BeB⁸⁺ at a bond length of 1: a moment bootstrap for the energy, and which identities to add

An electron moves around two fixed nuclei on the z axis: A, of charge 5, at z = −0.5, and B, of charge 4, at z = 0.5. The boron nucleus is A, not B. The electron's distances are a from A and b from B. E is the ground-state energy. In atomic units, without the constant Coulomb energy between A and B,
  H = −∇²/2 + V, with V = −5/a − 4/b.
A large variational calculation gives E ≈ −16.6125 (computed), and the continuum starts at 0. The task is to prove a lower bound without a basis set.

The configurations are |a − b| ≤ 1 ≤ a + b. Let c = (a² + b² − 1)/(2ab), the cosine of the angle between the directions to A and B. The lowest state is unique and has no nodes, so it is a function of a and b. With Δ = ∇²,
  |∇a|² = 1, |∇b|² = 1, ∇a·∇b = c, Δa = 2/a, Δb = 2/b.

Let ψ be the lowest state, ⟨X⟩ the mean of X with weight |ψ|², and g = ∇ ln ψ. For any function f, ⟨f(H − E)⟩ = 0, which after integrating by parts reads
  ⟨f|g|²/2 + f(V − E) − Δf/4⟩ = 0.
For any vector field Y, integrating by parts gives
  ⟨Y·g + div Y/2⟩ = 0,
where div(h∇v) = ∇h·∇v + hΔv. Here Y and ∇f must stay bounded near the charges, have no jumps, and grow at most like a power, so that no boundary term is left. The bootstrap keeps a few of these identities, forgets that they come from a wave function, and allows any probability distribution of the configuration and of g that satisfies them. The bound is the lowest energy of any allowed distribution. An identity that this distribution already satisfies can't improve it alone. One that it violates may not either, if other distributions tie with it. To prove a bound, add the identities with multipliers, so that f and Y become sums. Completing the square in g gives
  ⟨f(V − E) − Δf/4 + div Y/2 − |Y|²/(2f)⟩ ≤ 0, provided that f ≥ 0.
So if the function in these brackets is nowhere negative with E₀ in place of E, then (E − E₀)⟨f⟩ ≥ 0, and E ≥ E₀. “Proved” means that this was verified rigorously for all configurations by Bernstein subdivision. Proved bounds are rounded down, and the gaps and their percentages come from the bounds and E as printed. Limits are for ε → 0⁺, and a vanishing probability can still add to a mean that is large there. The distributions are rounded, so they meet even the kept identities only to within about 3% of their terms.

Each round scans a list of 18 simple identities for single additions, taking each f with its matching Y. It also looks for groups, by adding all the identities up to some degree and, if they gain, dropping the least useful in turn. It sets aside additions that gain too little, are numerically doubtful, or would bring more than 6 new identities or 17 in all. Of the rest it keeps the one with the largest estimate of ln(old gap/new gap)/(n + 1), even if another has a better bound. Here n is the number of identities added, and the gap is to the computed E. Any other additions shown are picked afterwards, and only if their bounds are worse and don't nearly tie. The tests on the distributions also come afterwards, and play no part in the choice.

Start with (1), (2) and (3):
  (1) f = 1: ⟨|g|²⟩/2 − 5⟨1/a⟩ − 4⟨1/b⟩ − E = 0.
  (2) Y = ∇a: ⟨∇a·g⟩ + ⟨1/a⟩ = 0.
  (3) Y = ∇b: ⟨∇b·g⟩ + ⟨1/b⟩ = 0.
With f = 1 and Y = 5∇a + 4∇b, E ≥ −41 is proved, which leaves a gap of 24 to the computed E.
The allowed distribution with the lowest energy is about this one (computed), which no wave function has:
  probability 1 at a = 0.2, b = 1.2 (on the axis, on the side of A), with g = −5∇a − 4∇b
  probability 8.2ε at a = 1 + ε, b = ε (at B), with g = −5∇a − 4∇b
  probability 4ε at a = ε, b = 1 + ε (at A), with g = −5∇a − 4∇b

Round 1. Some of the candidate identities, tested on this distribution with E = −41:
  (4) f = a²: ⟨a²|g|²⟩/2 − 3/2 − 4⟨a²/b⟩ − 5⟨a⟩ − E⟨a²⟩ = 0.
    Here the left side is 1.6 − 1.5 − 32.9 − 1.0 + 1.6 ≈ −32.2.
  (5) Y = a²∇a: ⟨a²∇a·g⟩ + 2⟨a⟩ = 0.
    Here the left side is −0.360 + 0.400 ≈ 0.040.
  (6) Y = a²∇b: ⟨a²∇b·g⟩ + ⟨a²/b⟩ + ⟨ac⟩ = 0.
    Here the left side is −0.36 + 8.23 + 0.20 ≈ 8.07.
  (7) f = b: ⟨b|g|²⟩/2 − ⟨1/b⟩/2 − 4 − 5⟨b/a⟩ − E⟨b⟩ = 0.
    Here the left side is 48.6 − 4.5 − 4.0 − 50.0 + 49.2 ≈ 39.3.
  (8) Y = b∇a: ⟨b∇a·g⟩ + ⟨b/a⟩ + ⟨c⟩/2 = 0.
    Here the left side is −10.8 + 10.0 + 0.5 ≈ −0.3.
  (9) Y = b∇b: ⟨b∇b·g⟩ + 3/2 = 0.
    Here the left side is −10.8 + 1.5 ≈ −9.3.
  (10) f = a: ⟨a|g|²⟩/2 − ⟨1/a⟩/2 − 5 − 4⟨a/b⟩ − E⟨a⟩ = 0.
    Here the left side is 8.1 − 4.5 − 5.0 − 33.5 + 8.2 ≈ −26.7.
  (11) Y = a∇a: ⟨a∇a·g⟩ + 3/2 = 0.
    Here the left side is −1.80 + 1.50 ≈ −0.30.
  (12) Y = a∇b: ⟨a∇b·g⟩ + ⟨a/b⟩ + ⟨c⟩/2 = 0.
    Here the left side is −1.80 + 8.37 + 0.50 ≈ 7.07.
Adding identities to those kept so far would give (computed):
  (4), (5) and (6): E ≥ −17.7
  (7), (8) and (9): E ≥ −18.3
  (10), (11) and (12): E ≥ −19.1
Keep (4), (5) and (6). Leaving one of them out would give, for example (computed):
  (4) and (6) alone: E ≥ −18.8
  (4) and (5) alone: no gain (meaning under about 1% of what is left to gain)
With f = 1 + 0.412a² and Y = (5.04 − 3.6a²)∇a + (0.17 + 5.6a²)∇b, E ≥ −17.69 is proved, which leaves a gap of 1.1.
The allowed distribution with the lowest energy is about this one (computed), which no wave function has:
  probability 0.566 at a = 0.21, b = 1.21 (on the axis, on the side of A), with g = −4.79∇a − 0.41∇b
  probability 0.36 at a = 0.19, b = 0.81 (between A and B, on the side of A), with g = −4.84∇a − 0.37∇b
  probability 0.039 at a = 1.77, b = 1.64 (on the side of B), with g = 2.72∇a − 7.73∇b
  probability 0.035 at a = 0.95, b = 0.05 (between A and B, on the side of B), with g = −1.31∇a − 3.81∇b

Round 2. Some of the candidate identities, tested on this distribution with E = −17.69:
  (12) as above.
    Here the left side is −0.773 + 0.890 + 0.102 ≈ 0.219.
  (10) as above.
    Here the left side is 3.51 − 2.32 − 5.00 − 3.56 + 5.12 ≈ −2.25.
  (11) as above.
    Here the left side is −1.10 + 1.50 ≈ 0.40.
  (7) as above.
    Here the left side is 13.2 − 0.8 − 4.0 − 24.2 + 18.4 ≈ 2.6.
  (13) Y = b²∇b: ⟨b²∇b·g⟩ + 2⟨b⟩ = 0.
    Here the left side is −3.83 + 2.08 ≈ −1.75.
  (8) as above.
    Here the left side is −5.10 + 4.83 + 0.10 ≈ −0.17.
Adding identities to those kept so far would give (computed):
  (12): E ≥ −17.62
  (10), (11) and (12): E ≥ −17.29
  (13): E ≥ −17.61
  (7), (8) and (10): E ≥ −16.92
  (8): E ≥ −17.64
Keep (7), (8) and (10). Leaving one of them out would give, for example (computed):
  (7) and (10) alone: E ≥ −17.12
  (7) and (8) alone: E ≥ −17.12
With f = 1 − 0.2a + 1.5b + 0.717a² and Y = (4.407 + 8b − 2.5a²)∇a + (1.24 + 6.5a²)∇b, E ≥ −16.94 is proved, which leaves a gap of 0.33.
The allowed distribution with the lowest energy is left out, because once rounded it would make an addition that gains look useless.

Round 3. Some of the candidate identities:
  (14) f = a²b: ⟨a²b|g|²⟩/2 − ⟨a²/b⟩/2 − 3⟨b⟩/2 − 4⟨a²⟩ − 5⟨ab⟩ − ⟨ac⟩ − E⟨a²b⟩ = 0.
  (15) Y = a²b∇a: ⟨a²b∇a·g⟩ + 2⟨ab⟩ + ⟨a²c⟩/2 = 0.
  (16) Y = a²b∇b: ⟨a²b∇b·g⟩ + 3⟨a²⟩/2 + ⟨abc⟩ = 0.
Adding identities to those kept so far would give (computed):
  (13): E ≥ −16.92
  (14), (15) and (16): E ≥ −16.85
  (9): E ≥ −16.92
  (11): E ≥ −16.91
  (12): no gain
Keep (14), (15) and (16). Leaving one of them out would give, for example (computed):
  (14) and (15) alone: no gain
  (14) and (16) alone: no gain
With f = 1 − 0.24a + 0.53b + 0.86a² + 0.02a²b and Y = (4.53 + 3b − 2.6a² + 4a²b)∇a + (0.608 + 7.1a² − 4a²b)∇b, E ≥ −16.87 is proved, which leaves a gap of 0.26.

Round 4. Some of the candidate identities:
  (17) Y = b²∇a: ⟨b²∇a·g⟩ + ⟨b²/a⟩ + ⟨bc⟩ = 0.
Adding identities to those kept so far would give (computed):
  (9), (11) and (12): E ≥ −16.773
  (17): E ≥ −16.830
  (12): E ≥ −16.823
  (9): E ≥ −16.837
Keep (9), (11) and (12). Leaving one of them out would give, for example (computed):
  (9) and (12) alone: E ≥ −16.809
  (9) and (11) alone: E ≥ −16.822
With f = 1 − 0.74a + 0.195b + 0.821a² + 0.02a²b and Y = (4.3052 − 3a + 1.3b − 0.2a² + 3.3a²b)∇a + (0.404 + 0.5a − 0.1b + 4.27a² − 3.4a²b)∇b, E ≥ −16.779 is proved, which leaves a gap of 0.17.
One more round was tried, but did not end in a better proved bound.

With 15 identities, the gap is 0.68% of the first one, and 1.0% of the binding energy.